Frustrating spins 1 on a triangulated polyhedron with 7 vertices

All 7 sites have spin s = 1. H = Σ J Sᵢ·Sⱼ over 15 bonds:
J = 1 on 1–2, 1–6, 1–7, 2–3, 3–4, 3–6, 3–7, 4–5, 5–6, 5–7
J = x on 2–6, 2–7, 4–6, 4–7, 6–7
As x rises from 0, bound the first point x* at which the ground state's total spin changes.

Bounds are rounded outwards (lower ones down, upper ones up), and the intercepts and slopes of the states' lines are rounded up. Percentages come from the printed bounds.

Write H = A + xB. For x ≤ 0, Lieb–Mattis applies to the sublattices {1,3,5} and {2,4,6,7}, of spins 3×1 = 3 and 4×1 = 4, so S = 1. Let E be the lowest energy with S = 1, and F that of the other 7 sectors. Certified diagonalization (<0.1 s) gives, at x = 0:
S | multiplets | energy ≥ | slope ⟨B⟩ ≤
0 | 36 | −11.077 | 2.829
1 | 91 | −12.802 | 4.860
2 | 105 | −11.177 | 4.822
3 | 84 | −8.732 | 4.773
4 | 49 | −5.438 | 4.749
The 3 sectors left out have energy ≥ −1.249.

Split B into solvable pieces, with S(…) summing spins:
  0.5 S(2,4)·S(6,7) ≥ −0.5×2×(2 + 1) = −3
  0.25 S(2,6,7)² ≥ 0; likewise S(4,6,7)²
Pairs in several pieces get their full J: 2×0.5 = 1 on 2–6, 6–7 (and pairs equivalent by symmetry). Subtract the squares' s(s+1) terms, 1.5×2 = 3. So B ≥ −3 − 3 = −6. By Weyl, F ≥ −11.177 − 6x while E's state at x = 0 gives E ≤ −12.801 + 4.86x, so x* ≥ 1.624/10.86 ≥ 0.149.

E and F are concave, so they lie above their chords and below their states' lines ⟨A⟩ + x⟨B⟩. The spin holds while one of E's lines is under F's chords, and has changed once one of F's lines is under E's chords. A coarse scan first finds the spin changed at x = 1, so start there.
x = 1: E ≥ −9.375 with line −8.117 − 1.256x, and F ≥ −9.406 (S = 0) with line −10.16 + 0.755x.
  −12.801 + 4.86x minus F's chord is −1.624 at 0 and 1.465 at 1, so x* ≥ 1×1.624/3.089 ≥ 0.52.
  −10.16 + 0.755x minus E's chord is 2.642 at 0 and −0.03 at 1, so x* ≤ 1×2.642/2.672 ≤ 0.99.
x = 0.8: E ≥ −9.296 with line −10.21 + 1.145x, and F ≥ −9.565 (S = 0) with line −10.225 + 0.827x.
  −12.801 + 4.86x minus F's chord is −1.624 at 0 and 0.652 at 0.8, so x* ≥ 0.8×1.624/2.276 ≥ 0.57.
  −10.225 + 0.827x minus E's chord is 2.577 at 0 and −0.2674 at 0.8, so x* ≤ 0.8×2.577/2.8444 ≤ 0.73.
x = 0.65: E ≥ −9.741 with line −12.436 + 4.147x, and F ≥ −9.691 (S = 0) with line −10.248 + 0.859x.
  [0, 0.65] is safe: at worst, at 0.65, −9.740 < −9.691.
  −12.436 + 4.147x minus F's chord is −0.04945 at 0.65 and 0.4466 at 0.8, so x* ≥ 0.65 + 0.15×0.04945/0.49605 ≥ 0.6649.
  −10.248 + 0.859x minus E's chord is 0.05135 at 0.65 and −0.2648 at 0.8, so x* ≤ 0.65 + 0.15×0.05135/0.31615 ≤ 0.6744.
x = 0.68: E ≥ −9.62 with line −12.2561 + 3.8768x, and F ≥ −9.665 (S = 0) with line −10.2447 + 0.8527x.
  −12.436 + 4.147x minus F's chord is −0.04945 at 0.65 and 0.04896 at 0.68, so x* ≥ 0.65 + 0.03×0.04945/0.09841 ≥ 0.6650.
  −10.2447 + 0.8527x minus E's chord is 0.050555 at 0.65 and −0.044864 at 0.68, so x* ≤ 0.65 + 0.03×0.050555/0.095419 ≤ 0.6659.

So 0.6650 ≤ x* ≤ 0.6659. The width is 0.14% of the lower end, and Weyl's bound reached 22% of that end. To first order in x, S = 0 would cross at (−11.077 + 12.802)/(4.86 − 2.829) ≈ 0.849. Classical spins start to cant near 0.583. Further diagonalization finds a ground state with S = 0 at x = 0.668 and 1; S = 1 at x = 1.5; S = 2 at x = 2, 3 and 5; S = 1 at x = 10.